Zero-point energy of ¹¹B¹⁴N⁻ from local energies

The ²Σ⁺ state of ¹¹B¹⁴N⁻, not rotating and with electron spin ignored, is modelled in cm⁻¹ on the whole line by

H = −10.94 d²/dx² + V, V = 67900y² − 2000y³ + 1000y⁴, y = 1 − e⁻ˣ < 1.

Here x = 2(r − 1.274) for a bond length r in Å, and the reduced mass 6.1635 u gives the kinetic coefficient K = 10.94. V was fitted to B3LYP/def2-TZVPPD energies from 1.08 to 1.60 Å (rms error 10 cm⁻¹ about its unrounded minimum) and made to keep a single well outside that range; the rounded numbers define H.

Enclose the lowest eigenvalue E₀, and test the spectroscopic formulas for ¹¹B¹⁴N⁻ against it. All claims are about this model, not about experiment.

Bounds, including any figure marked "at least", are rounded outwards (lower ones down, upper ones up). Slacks and percentages come from the printed numbers.

Expanding, V = 67900(x² − 1.029x³ + 0.6422x⁴ + …). Perturbation theory then gives levels Y₀₀ + ωₑ(v + ½) − ωₑxₑ(v + ½)², with ωₑ = 2√(10.94·67900) = 1723.747081, ωₑxₑ = 11.199476 and Dunham's constant Y₀₀ = 0.098623.

A Morse curve D(y − η)² has levels (2v + 1)√(KD)(1 − η) − K(v + ½)². With D = 66900 and η = 0, V minus that curve is about 1000y² − 2000y³ + 1000y⁴, which is at least 0 (lowest at y = 0.000). So

E₀ ≥ √(10.94·66900) − 10.94/4 ≥ 852.7.

For A = d/dx + W(y), H = K A†A + U with U = V − KW² + K(1 − y)dW/dy, so E₀ ≥ min U. A linear W repeats the Morse comparison. A term wy² in W would cancel the −2000y³ at w ≈ −1.16, and keeps U bounded below for |w| < √(1000/10.94) = 9.56. Take

W = −0.51472 + 78.796y − 1.16y²,
U ≈ 859.1298 − 0.002689y − 12.06y² − 0.09448y³ + 985.3y⁴.

U has minima 859.0932 at y = −0.078 and 859.0927 at y = 0.078, so E₀ ≥ 859.092. That removes 99% of the Morse bound's slack. It is still 0.080 under the best upper bound below, 859.171701. In an uncertified grid solution the discarded K⟨A†A⟩ accounts for 2.1×10⁻⁵ cm⁻¹, and the rest is the mean of U above the bound.

From above, take φ = exp(−78.28x − 78.8e⁻ˣ). Integrating by parts, 157.6⟨yⁿ⁺¹⟩ = (1.04 − n)⟨yⁿ⟩ + n⟨yⁿ⁻¹⟩, so ⟨y⟩ = 0.006599, ⟨y²⟩ = 0.0063468525, ⟨y³⟩ = 4.508×10⁻⁵ and ⟨y⁴⟩ = 0.00012026. The kinetic energy is 10.94·78.28/2, and

E₀ ≤ ⟨H⟩ ≈ 428.19160 + 430.95129 − 0.09016 + 0.12026, at most 859.1730.

The local energy Hφ/φ ≈ 859.11 + 34.48y − 31.27y² − 2000y³ + 1000y⁴ has variance σ² = 6.7233. Also V ≥ 66900y², which puts E₁ above 2541. Temple's inequality, E₀ ≥ ⟨H⟩ − σ²/(E₁ − ⟨H⟩), then lowers ⟨H⟩ by 6.7233/(2541 − 859.1730) ≈ 0.00400, to E₀ ≥ 859.1689.

Now multiply φ by a polynomial F(y). Any positive ψ gives Barta's bound E₀ ≥ min Hψ/ψ, which is the factorization with W = −ψ′/ψ; a linear program chooses F for it. Temple's bound uses the F of lowest energy (Ritz's). Each slack is the distance below 859.171701, relative to the anharmonic shift |E₀ − ωₑ/2| = 2.70.

degree ≤ | Barta | slack | Temple | slack | Ritz (upper) | time
0 | −137.7 | 36900% | 859.1689 | 0.10% | 859.1730 | 300 ms
2 | none better | – | 859.1691 | 0.096% | 859.1729 | 300 ms
4 | none better | – | 859.171699 | 7.4×10⁻⁵% | 859.171701 | 500 ms
6 | none better | – | 859.171700 | 3.7×10⁻⁵% | 859.171701 | 800 ms
8 | none better | – | 859.171700 | 3.7×10⁻⁵% | 859.171701 | 1.9 s

As x → ∞ (y → 1) the local energy tends to V(1) − Kp² = 66900 − 10.94·78.28² = −137.676896 for every F that is positive at y = 1, because φ decays faster than the true state. No Barta bound of this form can pass that value.

No Barta bound in the table passes Temple's for φ alone. For ¹¹B¹⁴N⁻ the best enclosure is 859.171700 ≤ E₀ ≤ 859.171701 cm⁻¹. Hence ωₑ/2 = 861.87 is too high by at least 2.6, ωₑ/2 − ωₑxₑ/4 = 859.0737 is too low by at least 0.098 and ωₑ/2 − ωₑxₑ/4 + Y₀₀ = 859.172295 is too high by at least 0.00059.

Gaps and ratios use the printed bounds unless stated. Intermediate decimals and uncertified values are each rounded from full precision. The final lower bound is the table's at degree 6, and the worked certificates are lower rungs.